A donor at the centre of a square quantum well in a magnetic field

An electron between hard walls at z = 0 and 2.5 has H = ½(p + A)² − 1/r, with r measured from z = 1.25 on the axis, and A = 0.25(−y, x), in effective atomic units. In the continuum, enclose E, the lowest level with L_z = 0 that is even about the midplane, measured from (2/25)π² + 0.25.

Bounds are rounded outwards (lower ones down, upper ones up), with the costs Δ rounded down, and θ and the lowest K up. Percentages come from the printed bounds, and the one after “at most” is rounded up.

With ρ the distance in the plane, 1/r ≤ 1/ρ, and dropping the diamagnetic term gives the two-dimensional level n = 1/2, E ≥ −2 − 0.25, the last term being B(L_z − 1)/2.

Subband n is sin(nπz/2.5). The next six subbands of even parity, 3, 5, 7, 9, 11 and 13, cost 8, 24, 48, 80, 120 and 168 times (2/25)π² more than the lowest, or at least Δ = 6.31, 18.9, 37.8, 63.1, 94.7 and 132. Hydrogen's ground state and the diamagnetic inequality give ⟨1/r⟩ ≤ √(2⟨K⟩) for the whole kinetic energy K. The ratio of that bound to K's excess over the threshold falls as K grows. So in the higher subbands it is greatest at their lowest K, about 7.36, where it's √14.72/6.31 ≤ θ = 0.61. So 0.39Δ is left after the attraction. Let V(ρ) be the elements of 1/r from the lowest subband, with V₁ the diagonal one. Keeping that subband alone, the planar well of depth V₁ bounds E from above. Completing a square with each higher subband's remaining cost gives the deeper well W = V₁ + ΣV²/(0.39Δ), which bounds it from below. The table shows three of the V. Its W sums five, unrounded, and charges the rest of the variance to the sixth Δ.
ρ | 1/ρ | V₁ | V to 3 | V to 5 | V to 7 | variance of 1/r | W | 0.62/ρ + 0.41 + 0.03125ρ²
0.1 | 10.0 | 3.86 | −2.0 | 1.2 | −0.82 | 6.8 | 5.77 | 6.61
0.2 | 5.00 | 2.82 | −1.1 | 0.49 | −0.26 | 1.6 | 3.36 | 3.51
0.3 | 3.33 | 2.25 | −0.69 | 0.23 | −0.097 | 0.54 | 2.45 | 2.48
0.4 | 2.50 | 1.87 | −0.46 | 0.11 | −0.039 | 0.23 | 1.96 | 1.97
0.6 | 1.67 | 1.40 | −0.23 | 0.025 | −0.0087 | 0.054 | 1.42 | 1.45
0.8 | 1.25 | 1.11 | −0.13 | 0.0033 | −0.0034 | 0.017 | 1.12 | 1.21
1 | 1.00 | 0.923 | −0.078 | −0.0022 | −0.0021 | 0.0061 | 0.925 | 1.06
2 | 0.500 | 0.488 | −0.013 | −0.0017 | −6.0e-4 | 1.7e-4 | 0.488 | 0.845
The last column is proved to exceed W, so E ≥ −0.25 − 0.41 − 0.62²/(2·0.5²) ≥ −1.43. The mean squared separation along z is 6.25·(1/12 − 0.5/π²) ≈ 0.204, so far out V₁ ≈ 1/ρ − 0.102/ρ³.

Fine staircases put V₁'s level between −1.049 and −1.038, so E ≤ −1.038. All the V² add up to the variance of 1/r in the lowest subband, so W's sum can stop after a few terms, with the remainder charged to the next Δ:
terms | next Δ | lower | gap/binding | seconds
0 | 6.31 | −1.428 | 38% | 0.5
1 | 18.9 | −1.258 | 21% | 0.5
2 | 37.8 | −1.235 | 19% | 0.5
3 | 63.1 | −1.228 | 18% | 0.5
5 | 132 | −1.224 | 18% | 0.6
So one subband misses at most 18% of the binding energy, which is taken at the upper bound. The staircases' own error is 5.9% of the last gap.

The one-subband state has ⟨ρ⟩ ≈ 0.903 and ⟨V₁⟩ ≈ 1.33, and ⟨V²⟩/Δ is 0.30/6.31 ≈ 0.048 for 3, 0.093/18.9 ≈ 0.0049 for 5, 0.049/37.8 ≈ 0.0013 for 7, 0.029/63.1 ≈ 4.6e-4 for 9 and 0.019/94.7 ≈ 2.0e-4 for 11 (uncertified).

Moving the donor (at the centre only odd n couple):
its z | θ | lower | upper | gap/binding
1.25 | 0.61 | −1.224 | −1.038 | 18%
0.9375 | over 0.75 | not tried | – | –
0.625 | over 0.75 | not tried | – | –
0.3125 | over 0.75 | not tried | – | –
0 | over 0.75 | not tried | – | –
−0.625 | over 0.75 | not tried | – | –